Relaxation of a shock in a biased exclusion process with up to 2 particles a site

A particle hops from a site with a to a neighbour with b at rate u(a)v(b) times 4/5 to the right and 1/5 to the left, where u(1…2) = 2, 1 and v(0…1) = 1, 3. Detailed balance makes minus the generator similar to a symmetric H = Σhᵢ on the infinite chain. Bound Δ, the infimum of its positive spectrum over finite changes to the empty chain, the full chain and the kink that is empty on the left and full on the right.

All bounds are rounded outwards (lower ones down, upper ones up). The percentage width comes from the printed bounds, as does the percentage after “more than”, which is rounded up.

By occupations, minus the generator has these nonzero blocks on one bond:
01 10: [[2,−2], [−8,8]]/5, eigenvalues 0, 2
02 11 20: [[1,−1,0], [−24,30,−6], [0,−4,4]]/5, characteristic polynomial x(25x² − 175x + 106), eigenvalues 0, (35 − 3√89)/10, (35 + 3√89)/10
12 21: [[3,−3], [−12,12]]/5, eigenvalues 0, 3
The largest eigenvalue of any block is at most 32/5. The slowest blocks on two bonds are
001 010 100: [[2,−2,0], [−8,10,−2], [0,−8,8]]/5, eigenvalues 0, 6/5, 14/5
002 011 020 101 110 200: [[1,−1,0,0,0,0], [−24,32,−6,−2,0,0], [0,−4,5,0,−1,0], [0,−8,0,10,−2,0], [0,0,−24,−8,38,−6], [0,0,0,0,−4,4]]/5, eigenvalues 0, 0.532, 0.827, 1.84, 6.78, …
012 021 102 111 120 201 210: [[5,−3,−2,0,0,0,0], [−12,13,0,−1,0,0,0], [−8,0,9,−1,0,0,0], [0,−24,−24,60,−6,−6,0], [0,0,0,−4,7,0,−3], [0,0,0,−4,0,6,−2], [0,0,0,0,−12,−8,20]]/5, eigenvalues 0, 0.559, 1.27, 1.97, 3.23, …
022 112 121 202 211 220: [[1,−1,0,0,0,0], [−24,33,−3,−6,0,0], [0,−12,15,0,−3,0], [0,−4,0,5,−1,0], [0,0,−12,−24,42,−6], [0,0,0,0,−4,4]]/5, eigenvalues 0, 0.552, 0.828, 2.56, 7.11, …
122 212 221: [[3,−3,0], [−12,15,−3], [0,−12,12]]/5, eigenvalues 0, 9/5, 21/5

Upper bounds. A lone particle or hole has the band w(1 − (4/5)cos k), with w = 2 or 3, so Δ ≤ 2/5. A kink's sector has exactly one zero mode, so by min–max the second level of any truncation is at least Δ. The configurations …0022…, …001122…, …0010122…, …002022…, …0012122… give [[1,−1,0,0,0], [−24,35,−2,−6,−3], [0,−8,15,0,0], [0,−4,0,6,0], [0,−12,0,0,20]]/5, whose lowest level is about 0.0278 and whose second is at most 1.05. A droplet, a few particles in the empty chain or holes in the full one, has no zero mode, so its first level counts. It is taken up to translation, at k = 0. Keeping more and more configurations:
sector of | configurations kept | Δ ≤ | seconds, including any abandoned larger truncations
…0022… | 5, 19, 147 | 1.05, 0.632, 0.425 | 0.8
…00122… | 6, 22, 164 | 1.53, 0.780, 0.473 | 0.7
…00200… | 3, 5, 9, 15, 31 | 0.439, 0.421, 0.418, 0.418, 0.418 | 0.04
…002100… | 8, 19, 53, 134, 526 | 0.711, 0.609, 0.596, 0.595, 0.595 | 1
…22022… | 3, 5, 9, 15, 31 | 0.486, 0.466, 0.463, 0.463, 0.463 | 0.04
…220122… | 8, 19, 53, 134, 526 | 0.755, 0.684, 0.675, 0.675, 0.675 | 1

Lower bounds. Let εₘ be the least nonzero level of m consecutive terms with open ends. Terms more than 1 apart commute, so their products are ≥ 0, and ‖h‖ ≤ 32/5. Squaring the block and adding its translates, as Knabe did, then gives Δ ≥ (mεₘ − 32/5)/(m − 1), which no length below makes positive. More flexibly, a semidefinite program makes Σᵢⱼhᵢhⱼ/(m − |i − j|) − γΣhᵢ/m + Y⊗1 − 1⊗Y ≥ 0 on the block, where Y acts on the excited states of m − 1 terms, within each class of strings that they connect. Over all translates Y cancels and only distant products are missing, so H² ≥ γH and Δ ≥ γ.
m | largest matrix | εₘ ≥ | particles in it | unknowns in Y | γ | seconds
2 | 7 | 0.5324 | 2 | 5 | 0.150 | 0.04
3 | 19 | 0.4732 | 4 | 57 | 0.354 | 0.08
4 | 51 | 0.4385 | 4 | 513 | 0.375 | 0.4
5 | 141 | 0.4215 | 4 | 4355 | 0.381 | 18
6 | 393 | 0.4102 | 6 | – | not run | 0.4

What mattered at m = 4. Each version of that inequality is limited by a worst block state (uncertified), whose products at distance 0, 1, … add up to about the best γ, in units of its energy. With Y = 0 it has 19, 40, 31, 10% of its energy on successive terms, whereas Y forces equal shares.
version | % of its energy in the leading parts of h, by particles n on the bond | products by distance | γ
Y = 0 | n = 2: 74, n = 3: 26 | 1.442, −1.246, 0.001, ≈0 | 0.197
no products beyond distance 1 | n = 2: 90, n = 3: 6, n = 1: 4 | 0.987, −0.715 | 0.271
full | n = 2: 64, n = 1: 28, n = 3: 8 | 1.332, −0.965, 0.009, 0.001 | 0.375

So 0.381 ≤ Δ ≤ 2/5, a width of 4.8% of the upper bound. No kink or droplet has a positive level more than 4.8% below the lower of the lone particle's and hole's bands.